A particle in a floor plan of eight rectangles

A · · · ·
B · · · ·
C D E F G
H · · · ·

The columns are 2, 3, 2, 2 and 1 wide, and the rows, from the top, 2, 4, 3 and 4 high. Bound the lowest eigenvalue λ of the continuum −∇² in the lettered region, with ψ = 0 on its walls. Which shared edges matter most to the lower bound?

Bounds are rounded outwards (lower ones down, upper ones up). Gaps and losses come from the printed bounds.

Enlarging the region lowers λ, so the enclosing 10×13 box gives λ ≥ π²(1/100 + 1/169) ≥ 0.1570. Rounding it into a disc of the same area 50 also lowers it (Faber–Krahn), so λ ≥ 2.4048²π/50 ≥ 0.3633. Along a wall-to-wall chord of length ℓ, the kinetic energy is at least π²/ℓ² per unit probability. Summed over the axis-parallel chords through a point, 1/ℓ² is 1/169 + 1/100 = 269/16900 in C; 1/100 + 1/9 = 109/900 in D, E, F and G; 1/169 + 1/4 = 173/676 in A, B and H. So λ ≥ 269π²/16900 ≥ 0.1570.

The inscribed 10×3 rectangle CDEFG gives λ ≤ 109π²/900 ≤ 1.196. A better trial state mixes the normalized ground states of two rectangles, each extended by zero: u₁ on CDEFG (10×3, level 1.196) and u₂ on ABCH (2×13, level 2.526). Where they overlap, (∫uᵢuⱼ, ∫∇uᵢ·∇uⱼ) is (0.102, 0.0161) for u₁u₂. These are rounded to the safe side, and ψ = 10u₁ + u₂ has ∫ψ² ≥ 103.04 and ∫|∇ψ|² ≤ 122.448, so λ ≤ 1.189.

Hersch's method gives each shared edge its own number p, and adds p∫ψ² over that edge to the energy on one side and −p∫ψ² on the other, which changes nothing in total. Each rectangle then separates into intervals with these Robin coefficients at their ends (∞ at walls), and λ is at least the lowest rectangle's level. The table gives each interval's two coefficients and its ground state, with rounded constants and coordinates measured within the rectangle, and adds up the exact levels, each rounded down.

rectangle | x ends: ground state | y ends: ground state | level ≥
A | (∞, ∞): sin(πx/2) | (−1.18, ∞): sinh(1.16(2−y)) | 2.467 − 1.340 = 1.127
B | (∞, ∞): sin(πx/2) | (−1.15, 1.18): sinh(1.15(4−y) + 2.2) | 2.467 − 1.323 = 1.144
C | (∞, 0.04): sin(0.810x) | (1.15, 1.15): sin(0.688y + 0.54) | 0.656 + 0.473 = 1.129
D | (−0.04, 0.15): cos(0.166x + 0.24) | (∞, ∞): sin(πy/3) | 0.027 + 1.096 = 1.123
E | (−0.15, 0.3): sin(0.165(2−x) + 0.50) | (∞, ∞): sin(πy/3) | 0.027 + 1.096 = 1.123
F | (−0.3, 0.99): sin(0.181(2−x) + 0.18) | (∞, ∞): sin(πy/3) | 0.032 + 1.096 = 1.128
G | (−0.99, ∞): sin(0.173(1−x)) | (∞, ∞): sin(πy/3) | 0.029 + 1.096 = 1.125
H | (∞, ∞): sin(πx/2) | (∞, −1.15): sinh(1.15y) | 2.467 − 1.322 = 1.145

Hence λ ≥ 1.123, set by D and E. Subdividing tightens this. Each row below uses the optimal p on its grid for the lower bound, and Rayleigh–Ritz with piecewise biquadratic functions for the upper one. Graded parts grow as 1:3:5:… from both ends.

parts per side | numbers p | functions | lower | upper | gap/upper | time
1 | 7 | 15 | 1.126 | 1.182 | 4.7% | 8 ms
2 equal | 46 | 93 | 1.131 | 1.171 | 3.4% | 10 ms
4 equal | 220 | 441 | 1.145 | 1.162 | 1.5% | 30 ms
8 equal | 952 | 1905 | 1.1527 | 1.1596 | 0.60% | 90 ms
8 graded | 952 | 1905 | 1.1560 | 1.1591 | 0.27% | 60 ms
16 graded | 3952 | 7905 | 1.15800 | 1.15883 | 0.072% | 0.3 s

The certificate's 1.123 closes 95% of the gap between Faber–Krahn's 0.3633 and the upper bound 1.15883.

The undivided rectangles give 1.126 with optimal p. Here one edge at a time is held at p = 0, a plain Neumann cut, and the others are re-optimized.

edge | size of its best p | λ ≥ | loss
C–H or B–C | 1.16 | 1.028 | 0.098
C–D | 0.03 | 1.095 | 0.031
D–E | 0.15 | 1.096 | 0.030
E–F | 0.30 | 1.096 | 0.030
F–G | 0.99 | 1.096 | 0.030
A–B | 1.18 | 1.126 | <0.001

The largest p, 1.18 at A–B, isn't the most needed: its two rectangles hold 0.5% of the best trial state, and those of C–H hold 15%.